A stack of three layers of electrons and holes

Fermions with the Coulomb interaction fill parallel planes, each with density 1/(πr_s²) and a neutralizing background in that plane, with no tunnelling. In Hartree units, we bound the ground-state energy per particle, ε, for d = 10, 15 and 40.

Layer | Height z | Charge | r_s | Flavours | Principal masses
1 | 0 | −1 | 30 | 2 | 2
2 | d | 1 | 30 | 4 | 2
3 | 3d | 1 | 15 | 2 | 2, 18

Bounds on ε are rounded outwards (lower ones down, upper ones up). Gaps and the trial's gain come from the printed numbers.

A layer with ν flavours has kinetic energy at least t = 1/(ν m r_s²), and its Fermi sea has the exchange energy −8/(3π√ν r_s), with m the masses' geometric mean and exchange reduced by the ellipse. From above, each layer is independently a sea, a polarized sea or a crystal (a polarized determinant of Gaussians on a triangular lattice). Let x be its share of the particles.

Layer | Share x | t | Exchange | Best state | Kinetic | Potential
1 | 1/6 | 0.000278 | −0.0200 | crystal | 0.00212 | −0.03502
2 | 1/6 | 0.000139 | −0.0141 | crystal | 0.00212 | −0.03502
3 | 4/6 | 0.000370 | −0.0372 | crystal | 0.00405 | −0.06939
So Σxt = 0.00032 and ε ≤ −0.0545.

From below (Onsager, Lieb–Narnhofer), smear each charge of layer i, and its background, over a ball of radius Rᵢ, and let zᵢⱼ be the layers' distances. By Newton's theorem that can only lower repulsion, and leaves attraction alone if Rᵢ + Rⱼ ≤ zᵢⱼ. The smeared energy is positive, once the self-energies 3x/(5R) are added. A sheet's potential is −2πn|z|, so unsmearing the backgrounds costs xᵢ⟨|zᵢⱼ + h − h′| − zᵢⱼ⟩/r_s,j² for each ordered pair of layers, h and h′ being heights in their balls. Within a layer that's 18xR/(35r_s²). For hollow shells 3/5 and 18/35 become 1/2 and 2/3.

d = 10 | 1 | 2 | 3
R | 5 | 5 | 16.2
R/r_s | 0.17 | 0.17 | 1.1
self-energy | 0.02000 | 0.02000 | 0.02469
own background | 0.00048 | 0.00048 | 0.02469
Opposite charges about touch for 1–2 (5 + 5 ≤ 10). The overlap 2–3 costs less than 0.00001. So ε ≥ 0.00032 − 0.06469 − 0.02565 − 0.00001, which certifies −0.0901.

d = 15 | 1 | 2 | 3
R | 7.5 | 7.5 | 16.2
R/r_s | 0.25 | 0.25 | 1.1
self-energy | 0.01333 | 0.01333 | 0.02469
own background | 0.00071 | 0.00071 | 0.02469
Opposite charges about touch for 1–2 (7.5 + 7.5 ≤ 15). No two layers' balls overlap. So ε ≥ 0.00032 − 0.05135 − 0.02611, which certifies −0.0772.

d = 40 | 1 | 2 | 3
R | 20 | 20 | 16.2
R/r_s | 0.67 | 0.67 | 1.1
self-energy | 0.00500 | 0.00500 | 0.02469
own background | 0.00190 | 0.00190 | 0.02469
Opposite charges about touch for 1–2 (20 + 20 ≤ 40). No two layers' balls overlap. So ε ≥ 0.00032 − 0.03469 − 0.02849, which certifies −0.0629.

ε ≥ | d = 10 | d = 15 | d = 40
equal shells | −0.1108 (R = 5) | −0.0831 (R = 7.5) | −0.0664 (R = 15)
unequal shells | −0.0856 | −0.0751 | −0.0643
unequal balls | −0.0901 | −0.0772 | −0.0629
best gap/0.0548, the trial's gain over Σxt | 57% | 38% | 15%